Levels of a spiked oscillator, bounded by its classical partition function

In the continuum in three dimensions, H = −∇² + V(r) (ħ = 1, mass ½), with V(r) = r² + 1/r^(5/2). Bound the lowest level E for ℓ = 0, 1, 2, 5, 8, 9 and 10, from integrals of the Boltzmann factor e^(−tV). Errors, in brackets, are relative to the kinetic energy.

Bounds are rounded outwards (lower ones down, upper ones up). Errors come from the printed numbers, unless stated otherwise.

Dividing out r^ℓ makes each of these levels a ground state in D = 3 + 2ℓ dimensions. There the classical partition function is Z = cJ/t^(D/2), with J = ∫r^(D−1) e^(−tV) dr and c = 2^(1−D)/Γ(D/2). Golden–Thompson gives e^(−tE) ≤ Z for every t (Symanzik's bound). One can instead bound the kinetic energy by the density's entropy (log-Sobolev), and then use Gibbs' variational principle. That raises the bound to E ≥ (D ln(e/2) − ln Z)/t, which is exact for an oscillator. For comparison, Hardy's inequality gives E ≥ min[V + 0.25(D − 2)²/r²]. From above, ψ = e^(−tV/2) has the energy ⟨V⟩ + 0.25t²⟨V′²⟩, where V′ = 2r − 2.5/r^(7/2). Integrals are enclosed in interval arithmetic, and errors are measured from the middle of a validated node count's interval.

For ℓ = 0, D = 3, c = 1/(2√π) and 4.317 < E < 4.318, with a kinetic energy near 1.25.
- Hardy's inequality gives the minimum of V + 0.25/r², at r ≈ 1.1, so E ≥ 2.2 (169%).
- Symanzik, at t = 1.7: J ≈ 0.03079 and ln Z ≈ −5.542, so E ≥ 3.26 (85%).
- Log-Sobolev, at t = 1.2: J ≈ 0.1080, so tE is at least about 0.921 + 3.765, and E ≥ 3.90 (33%). Numerically, Gibbs' step causes 41% of the unrounded error.
- The trial state, at t = 0.73: ⟨V⟩ ≈ 3.214 and ⟨V′²⟩ ≈ 10.761, so E ≤ 4.65 (27%).

The log-Sobolev bound in the other sectors:
ℓ | c | t | J | ln Z | lower
1 | 1/(12√π) | 1.1 | 0.29852 | −4.5045 | 5.489 (3.9%)
2 | 1/(120√π) | 1.05 | 1.0106 | −5.5201 | 7.302 (0.62%)
5 | 1/(665280√π) | 1.01 | 119.4016 | −9.262513 | 13.12039 (0.013%)
8 | 1/(17643225600√π) | 1.005 | 53015.81 | −13.335019 | 19.06987 (0.0012%)
9 | 1/(670442572800√π) | 1.004 | 511139.09 | −14.7010880 | 21.060754 (0.00065%)
10 | 1/(28158588057600√π) | 1.003 | 5446987.5 | −16.0651135 | 23.053567 (0.00037%)

The other two lower bounds, the trial state's upper bound, and the true level with its uncertified kinetic energy:
ℓ | Hardy | Symanzik | trial state | E between | ⟨T⟩
1 | 3.52 (92%) | 4.31 (57%) | 5.77 (8.7%) | 5.5752 and 5.5753 | 2.23
2 | 5.30 (61%) | 5.56 (53%) | 7.398 (2.3%) | 7.3225 and 7.3226 | 3.32
5 | 11.11 (31%) | 9.73 (53%) | 13.1250 (0.059%) | 13.121211 and 13.121212 | 6.43
8 | 17.06 (21%) | 14.07 (53%) | 19.07045 (0.0049%) | 19.069985 and 19.069986 | 9.46
9 | 19.0 (20%) | 15.5 (53%) | 21.06110 (0.0026%) | 21.0608223 and 21.0608224 | 10.5
10 | 21.0 (18%) | 16.9 (54%) | 23.05378 (0.0015%) | 23.0536098 and 23.0536099 | 11.5

Hardy beats Symanzik for ℓ = 5, 8, 9 and 10, but never beats log-Sobolev here.